Barta's bound for the XXZ model on a 9-site fragment of the face-centred cubic lattice

For 9 spins 1/2, H = Σ (−SᵢˣSⱼˣ − SᵢʸSⱼʸ + SᵢᶻSⱼᶻ) over 14 bonds: 1–3, 1–4, 1–5, 2–5, 2–6, 3–4, 3–7, 4–5, 4–7, 5–6, 5–7, 7–8, 7–9, 8–9. Bound the lowest energy E with total Sᶻ = 1/2, and the step from E to the lowest energy with Sᶻ = 3/2.

Bounds are rounded outwards (lower ones down, upper ones up) unless marked “about”. Errors and the step's range come from the printed bounds.

Every exchange element is −1/2, though the graph has odd loops, so E ≥ min Hψ/ψ for any ψ > 0 on the 126 configurations with 4 spins down. If a counts antiparallel bonds, ψ = 1 has Hψ/ψ = 3.5 − a. As a is at most 10 and averages 14×2×4×5/(9×8) = 70/9, −6.5 ≤ E ≤ −4.277.

Take ψ = tᵃ with t = 1.22. Exchanging an antiparallel bond's spins adds −½t^(the change in a) to the diagonal energy. The worst configuration at each a:
a | configurations | down spins of the worst | Hψ/ψ
10 | 14 | {2,3,5,8} | −1.5 − ½(2 + 3t⁻¹ + 4t⁻² + t⁻³) ≥ −5.349
9 | 30 | {1,2,4,8} | −1 − ½(2t + 4 + 3t⁻¹) ≥ −5.450
8 | 35 | {1,2,3,8} | −0.5 − ½(2t² + 4t + 2) ≥ −5.429
7 | 22 | {2,3,6,8} | −½(2t³ + 2t + 3) ≥ −4.536
6 | 14 | {1,2,4,5} | 0.5 − ½(t⁴ + t³ + t² + 2t + 1) ≥ −3.980
5 | 8 | {2,5,6,8} | 1 − ½(t³ + 2t² + t + 1) ≥ −2.507
4 | 3 | {1,2,5,6} | 1.5 − ½(t⁶ + t³ + t² + t) ≥ −2.411
So E ≥ −5.450. Raising t worsens the row a = 8, and lowering it a = 9. Numerically, those values of a hold 26% and 41% of the true state's weight.

For comparison, H is half the sum of the stars of 2, 3, 4 and 5 bonds around every site, with the minima −(2 + 2)/4, −(3 + 2)/4, −(4 + 2)/4 and −(5 + 2)/4, so E ≥ ½(−4×1 − 2×1.25 − 1.5 − 2×1.75) = −5.75.

The eigenvector certifies −5.05514 ≤ E ≤ −5.05513. Barta's and Rayleigh's bounds, each optimized, with parameters counted after symmetry and errors relative to that upper end:
  tᵃ (1 parameter): −5.450 (7.8%) and −4.902 (3.0%)
  a factor per bond and site (10 parameters): −5.165 (2.2%) and −5.0490 (0.12%)
  + pairs at distance 2 (12 parameters): −5.103 (0.95%) and −5.0536 (0.030%)
  + all pairs (12 parameters): −5.103 (0.95%) and −5.0536 (0.030%)
Rayleigh's best t is about 1.361, and at its unrounded value Barta's bound is about −6.1.

With 3 spins down, such functions give [−4.431, −4.317]. So by them alone the step lies between −4.431 + 5.0536 = 0.6226 and −4.317 + 5.103 = 0.786. That sector's eigenvector certifies [−4.31950, −4.31949], and the two eigenvectors narrow the difference to [0.73563, 0.73565].